Casimir bounds for spins 1/2 on an 8-site fragment of the triangular lattice

All 8 sites have spin s = 1/2. H = Σ J Sᵢ·Sⱼ over 9 bonds:
J = 1 on 1–2, 2–3, 3–4, 3–5, 4–5, 4–6, 5–6, 6–7, 7–8
Bound E₀, the lowest of its 256 energies, by splitting H into solvable pieces.

Bounds are rounded outwards (lower ones down, upper ones up). Gaps, the slack and its shares come from the printed numbers.

If H is a sum of pieces, E₀ is at least the sum of their lowest eigenvalues. S(A) sums the spins on the sites A, so S(A)² = Σ s(s+1) + 2Σ Sᵢ·Sⱼ. Two such spins of sizes a and b, coupled to c (written a ⊗ b → c), have S(A)·S(B) = [c(c+1) − a(a+1) − b(b+1)]/2. Images are under the 4 symmetries generated by (4 5) and (1 8)(2 7)(3 6).

Minimizing each bond, E₀ ≥ −9×(1/2)×(1/2 + 1) = −6.75. That would need S₃·S(2,4,5) = −3×0.75 = −2.25, below its minimum −1.25.

A star is a site with some of its neighbours. A linear program shares the couplings among stars:
  0.5 S₄·S(3,5,6) ≥ −0.5×(1/2)×(3/2 + 1) = −0.625; likewise S₅·S(3,4,6)
  S₂·S(1,3) ≥ −(1/2)×(1 + 1) = −1; likewise S₇·S(6,8)
  0.5 S₃·S(4,5) ≥ −0.5×(1/2)×(1 + 1) = −0.5; likewise S₆·S(4,5)
Pairs in several pieces get their full J: 2×0.5 = 1 on 3–4, 4–5 (and pairs equivalent by symmetry). So E₀ ≥ −2×0.625 − 2×1 − 2×0.5 = −4.25. No weights do better: ⟨Sᵢ·Sⱼ⟩ = −0.75 on 1–2, 7–8; −0.25 on 2–3, 4–5, 6–7; −0.5 on 3–4, 3–5, 4–6, 5–6 obeys all such inequalities at this energy. But it makes S(3,4,5)² = 2.25 + 2×(−2×0.5 − 0.25) = −0.25, below its minimum 0.75.

Adding triangles:
  S₂·S(1,3) ≥ −(1/2)×(1 + 1) = −1; likewise S₇·S(6,8)
  0.5 S₃·S(4,5) ≥ −0.5×(1/2)×(1 + 1) = −0.5; likewise S₆·S(4,5)
  0.25 S(3,4,5)² ≥ 0.25×(1/2)×(3/2) = 0.1875; likewise S(4,5,6)²
Pairs in several pieces get their full J: 2×0.5 = 1 on 3–4, 4–5 (and pairs equivalent by symmetry). Subtract the squares' s(s+1) terms, 1.5×0.75 = 1.125. So E₀ ≥ −2×1 − 2×0.5 + 2×0.1875 − 1.125 = −3.75. Bicliques such as S(3,6)·S(4,5) gain nothing.

Any state's mean energy bounds E₀ from above. A collinear state with 2, 4, 5, 7 down frustrates 4–5 and gives −8×0.25 + 0.25 = −1.75. In a coupled state Sᵢ acts as gᵢS(A) (projection theorem), with g = 1 at first. Joining A to B adds the energy K times the product S(A)·S(B), where K = Σ J gᵢgⱼ over the bonds between them:
  Align S(3,6) to 1: g = 1/2.
  Align S(4,5) to 1: g = 1/2, inner bonds 1×0.25 = 0.25.
  S₇ with S₈, 1/2 ⊗ 1/2 → 0: product (0 − 0.75 − 0.75)/2 = −0.75, K = 1, energy −0.75.
  S₁ with S₂, 1/2 ⊗ 1/2 → 0: product (0 − 0.75 − 0.75)/2 = −0.75, K = 1, energy −0.75.
  S(3,6) with S(4,5), 1 ⊗ 1 → 0: product (0 − 2 − 2)/2 = −2, K = 4×1×(1/2)×(1/2) = 1, energy −2.
So E₀ ≤ 0.25 − 2×0.75 − 2 = −3.25, with S = 0.

method | certified E₀ | relative gap to −3.45209
9 bonds | ≥ −6.7500 | 95.5%
+ 18 stars | ≥ −4.2500 | 23%
+ 2 triangles | ≥ −3.7500 | 8.6%
+ 1 biclique | ≥ −3.7500 | 8.6%
+ mixtures of S(A)², S(B)², S(A)·S(B) (<0.1 s) | ≥ −3.7500 | 8.6%
SDP, ⟨O†O⟩ ≥ 0 for O linear in the spins (13 moments, <0.1 s) | ≥ −5.2501 | 52%
SDP, O quadratic (88 moments, <0.1 s) | ≥ −3.45219 | 0.0029%
collinear | ≤ −1.7500 | 49%
coupled | ≤ −3.2500 | 5.9%
diagonalization (blocks ≤ 28, <0.1 s) | −3.45210 to −3.45209 | 0

Uncertified ⟨Sᵢ·Sⱼ⟩, averaged over images, in the ground state (coupled state in brackets): −0.697 (−0.750) on 1–2, −0.217 (0.000) on 2–3, −0.469 (−0.500) on 3–4, 0.250 (0.250) on 4–5. The last split's slack, −3.45209 + 3.75 = 0.29791, divides among its pieces by how far their means in that state (from unrounded correlations) exceed their minima:
piece | mean | minimum | share with images
S₂·S(1,3) | −0.914 | −1 | 58%
0.5 S₃·S(4,5) | −0.4685 | −0.5 | 21%
0.25 S(3,4,5)² | 0.219 | 0.1875 | 21%

Diagonalization finds S = 0 for the ground state. It puts other total spins, led by 1, above −2.8059, so at least 0.64619 higher.